The dipole moment μ_z of dimethyldioxirane from energy bounds alone

Dimethyldioxirane, C₃H₆O₂, has the SMILES CC1(C)OO1, whose order numbers its heavy atoms. The conformer taken has these (x, y, z) in Å and their images under x → −x and y → −y: C1 (0, −1.29, 0.32), C2 (0, 0, −0.46), O4 (−0.75, 0, −1.64), H on C1 (0.89, −1.35, 0.96), H on C1 (0, −2.14, −0.37). Ĥ is the Coulomb Hamiltonian of 10 electrons (30 more are frozen) in 8 orbitals: 4b₂² 9a₁² 4b₁² 5b₂² 2a₂² of Hartree–Fock (RHF) in cc-pVDZ, and the span of their 3 most occupied MP2 natural virtuals. Its rounded integrals define a finite-basis problem, not the continuum one. Energies are in mEh, with totals counted from E(RHF) = −266.716 Eh. The Fock levels are 4b₂ −545 (43% on H), 9a₁ −536, 4b₁ −518, 5b₂ −491, 2a₂ −466, 5b₁ 330, 10a₁ 858 and 6b₂ 993. Percentages are uncertified weights of orbitals on atoms (all H together) and, below, of vectors in excitations i → a of the RHF determinant (only the largest are listed).

ψ is the lowest of 318 ¹A₁ states (in C₂v), and A is the dipole moment μ_z, Σqz over all charges q, about the centre of nuclear charge (in D). Operators are projected on these states. Enclose ⟨A⟩ in ψ from the concavity of the lowest energy of Ĥ + λA, using a sharp floor under the second level and these trial states, found anew at each λ in fixed orbitals: configuration interaction truncated by excitation rank. Bounds are rounded outwards. Widths are taken from the printed bounds; other table entries, intermediate steps and diagnostics use unrounded values.

As exceptions, the worked example's bounds on ⟨A⟩, its δ, each λ* and ratios quoted in the text come from the printed numbers. The Ritz bound U is rounded up, and Temple's L down.

Shell by shell, RHF gives −3.785 (frozen electrons) − 2×2.616 (4b₂) + 2×1.199 (9a₁) + 2×0.753 (4b₁) − 2×0.457 (5b₂) + 2×4.691 (2a₂) ≈ 3.36. A's spectrum lies between A₋ = −1.8 and A₊ = 31.9. With ψ as a trial state, the lowest ¹A₁ level of Ĥ + λ(A − 3.4) obeys E₀(λ) ≤ E₀(0) + λ(⟨A⟩ − 3.4). So ⟨A⟩ is enclosed by a Ritz bound U ≥ E₀(0) and Temple's L = E − σ²/(β − E) ≤ E₀(±λ), where E and σ are a trial state's mean energy and spread. β is the second level (at λ = 0, 97% 4b₁ → 5b₁) rounded down, and is proved by an untimed Cholesky factorization after lifting the lowest state. λ is in mEh per D.

CISDT (124 functions) has U = −40.37. At λ = 20, L = −43.742 − 48.454²/(528 + 43.742) ≈ −47.85, so ⟨A⟩ ≥ 3.4 + (−47.85 + 40.37)/20 ≈ 3.02. At λ = −20, L = −46.143 − 50.572²/(411 + 46.143) ≈ −51.74, so ⟨A⟩ ≤ 3.4 + (−40.37 + 51.74)/20 ≈ 3.97.
λ | E | σ | β | L | ⟨A⟩
−100 | −214.24 | 50.4 | 134 | −221.55 | ≤ 5.22
−50 | −77.59 | 51.0 | 319 | −84.16 | ≤ 4.28
−20 | −46.14 | 50.6 | 411 | −51.74 | ≤ 3.97
−10 | −41.97 | 50.1 | 440 | −47.19 | ≤ 4.09
−5 | −40.87 | 49.8 | 455 | −45.89 | ≤ 4.51
0 | −40.38 | 49.6 | 470 | −45.20 | –
5 | −40.45 | 49.3 | 485 | −45.08 | ≥ 2.45
10 | −41.06 | 49.0 | 499 | −45.51 | ≥ 2.88
20 | −43.74 | 48.5 | 528 | −47.85 | ≥ 3.02
50 | −61.60 | 47.0 | 574 | −65.08 | ≥ 2.90
100 | −114.69 | 45.9 | 512 | −118.06 | ≥ 2.62

Summed over excited states, the uncertified curvature −E₀″(0) is χ = 2×1.91²/511 (97% 4b₁ → 5b₁) + 2×0.773²/1023 (68% 9a₁ → 10a₁) + 2×1.41²/1185 (39% 5b₂ → 6b₂) + 2×1.34²/1228 (50% 5b₂ → 6b₂) + … ≈ 0.0227. If the uncertainty δ = U − L(0) = 4.83 and χ stayed constant, ±λ would give a width of 2δ/λ + χλ, which is least, 0.94, at λ* = √(9.66/0.0227) ≈ 21. Of the actual 0.95, rounding aside, about 48% comes from curvature, 45% from the errors of L and the rest from the error of U.

For each trial space, trying round λ in a range set by λ*, the excitation gap and A's spread, and with the width in units of 0.0881, the distance from RHF's 3.3552 to the uncertified true 3.4433:
trial | dimension | ms each | δ | λ* | best λ tried | lower | upper | width
RHF | 1 | <0.1 | 180 | 130 | 100, −50 | −1 | 11 | 140
CISD | 41 | 0.2 | 5.8 | 23 | ±20 | 2.9 | 4.1 | 14
CISDT | 124 | 0.6 | 4.8 | 21 | ±20 | 3.02 | 3.97 | 11
CISDTQ | 244 | 2 | 0.032 | 1.7 | ±2 | 3.405 | 3.483 | 0.89
CISDTQ5 | 301 | 3 | 0.017 | 1.2 | ±1 | 3.415 | 3.472 | 0.65

From CISDT to CISDTQ5, δ shrinks 280-fold and the width 17-fold. The RHF value, 3.3552, is first excluded by CISDTQ, and CISDTQ5 proves that correlation in this space raises ⟨A⟩ by 0.059 to 0.117 D. ⟨A⟩ is positive, as CISD is the first to prove. Of the uncertified shift, 0.0881, changes of occupation (chiefly 9a₁ −0.025, 4b₁ −0.008, 2a₂ −0.010, 5b₁ +0.027 and 6b₂ +0.010) supply 0.0933. The other −0.0052 is off-diagonal, A_pq times the density matrix, with its largest terms from 5b₂–6b₂ (2×1.23×(−0.0127) ≈ −0.031), 9a₁–10a₁ (2×0.681×0.0141 ≈ 0.019) and 4b₁–5b₁ (2×1.50×0.00567 ≈ 0.017).